The size of the ground state of a string-breaking potential for bottomonium, from energies alone

In the continuum in three dimensions, H = −0.2∇² + V(r), in GeV and GeV⁻¹, for two quarks of mass 5, with V(r) = −0.5/r + 4(1 − e^(−0.05r)). Without its wavefunction, bound the ground state's kinetic energy ⟨T⟩, ⟨r²⟩, ⟨1/r⟩, the density at the origin, and the polarizability α, defined by the second-order shift −½αF² under a potential Fz. Each gap is relative to the middle of its interval.

Bounds are rounded outwards (lower ones down, upper ones up), and the least transition energy Δ is rounded down. Gaps and other percentages come from the printed numbers.

Validated node counts give −0.1113422 < E < −0.1113421 for the ground state, and put the lowest p level above 0.3657672. So every dipole transition costs at least Δ = 0.477109. The Thomas–Reiche–Kuhn sum Σ(Eₙ − E)|⟨n|z|0⟩|² = 0.2 then gives ⟨r²⟩ ≤ 0.6/Δ ≤ 1.2576 and ⟨T⟩ ≥ 3Δ/4 ≥ 0.35783 (Bertlmann–Martin).

For any f, the ground-state energy E(δ) of H + δf is concave in δ, with slope ⟨f⟩ at 0. So ⟨f⟩ lies between (E(δ) − E)/δ and (E − E(−δ))/δ, which need only lower bounds on E(±δ) and the upper bound on E. A numerical wavefunction was used to choose the size of δ, but any δ gives valid bounds.

For f = T, which changes the mass:
δ | E(δ) above | lower | E(−δ) above | upper | gap
0.1 | −0.06750 | 0.438 | −0.16223 | 0.509 | 15%
0.02 | −0.102072 | 0.463 | −0.120892 | 0.478 | 3.2%
0.004 | −0.1094663 | 0.4689 | −0.1132293 | 0.4718 | 0.62%

For f = r², H − δf is unbounded below, which gives no upper bound:
δ | E(δ) above | lower
0.05 | −0.059769 | 1.031
0.01 | −0.100286 | 1.105
0.002 | −0.1090930 | 1.1245

For f = 1/r:
δ | E(δ) above | lower | E(−δ) above | upper | gap
0.05 | −0.037284 | 1.481 | −0.190128 | 1.576 | 6.2%
0.01 | −0.096159 | 1.518 | −0.126716 | 1.538 | 1.3%
0.002 | −0.1082904 | 1.5258 | −0.1144017 | 1.5298 | 0.26%

For f = V′ = 0.5/r² + 0.2e^(−0.05r):
δ | E(δ) above | lower | E(−δ) above | upper | gap
0.01 | −0.08838 | 2.29 | −0.13661 | 2.53 | 10%
0.002 | −0.1065788 | 2.381 | −0.1161971 | 2.428 | 2.0%
0.0004 | −0.1103824 | 2.399 | −0.1123058 | 2.410 | 0.46%

From ⟨T⟩ ≤ 0.4718, Heisenberg's inequality gives ⟨r²⟩ ≥ 0.45/⟨T⟩ ≥ 0.95379, and its Coulomb version gives ⟨1/r⟩ ≤ √(⟨T⟩/0.2) ≤ 1.5360. The first is exact for a Gaussian and the second for an exponential. At the uncertified true values, ⟨T⟩ ≈ 0.47036, ⟨r²⟩ ≈ 1.1297 and ⟨1/r⟩ ≈ 1.5278, these two inequalities miss by 15% and 0.38%, while the sum rule misses ⟨r²⟩ by 11% and ⟨T⟩ by 24%.

Altogether 1.1245 ≤ ⟨r²⟩ ≤ 1.2576. Since α = 2Σ|⟨n|z|0⟩|²/(Eₙ − E), Cauchy–Schwarz with the sum rule gives α ≥ ⟨r²⟩²/0.9 ≥ 1.40 (Kirkwood), and replacing each denominator by Δ gives α ≤ 2⟨r²⟩/(3Δ) ≤ 1.76. By Schwinger's identity, |ψ(0)|² = ⟨V′⟩/(0.8π) is between 0.9545 and 0.9590.

The same steps, at the smallest δ, for other parameters:
- V = −0.5/r + 2(1 − e^(−0.1r)) has Δ = 0.4641 and 0.3480 ≤ ⟨T⟩ ≤ 0.4647, so 0.9683 ≤ ⟨r²⟩ ≤ 1.293, which miss the uncertified 1.1534 by 16% and 12%. Concavity gives ⟨r²⟩ ≥ 1.147, so 1.46 ≤ α ≤ 1.86.
- V = −0.5/r + (1 − e^(−0.2r)) has Δ = 0.43893 and 0.3291 ≤ ⟨T⟩ ≤ 0.451, so 0.9977 ≤ ⟨r²⟩ ≤ 1.367, which miss the uncertified 1.2016 by 17% and 14%. Concavity gives ⟨r²⟩ ≥ 1.194, so 1.58 ≤ α ≤ 2.08.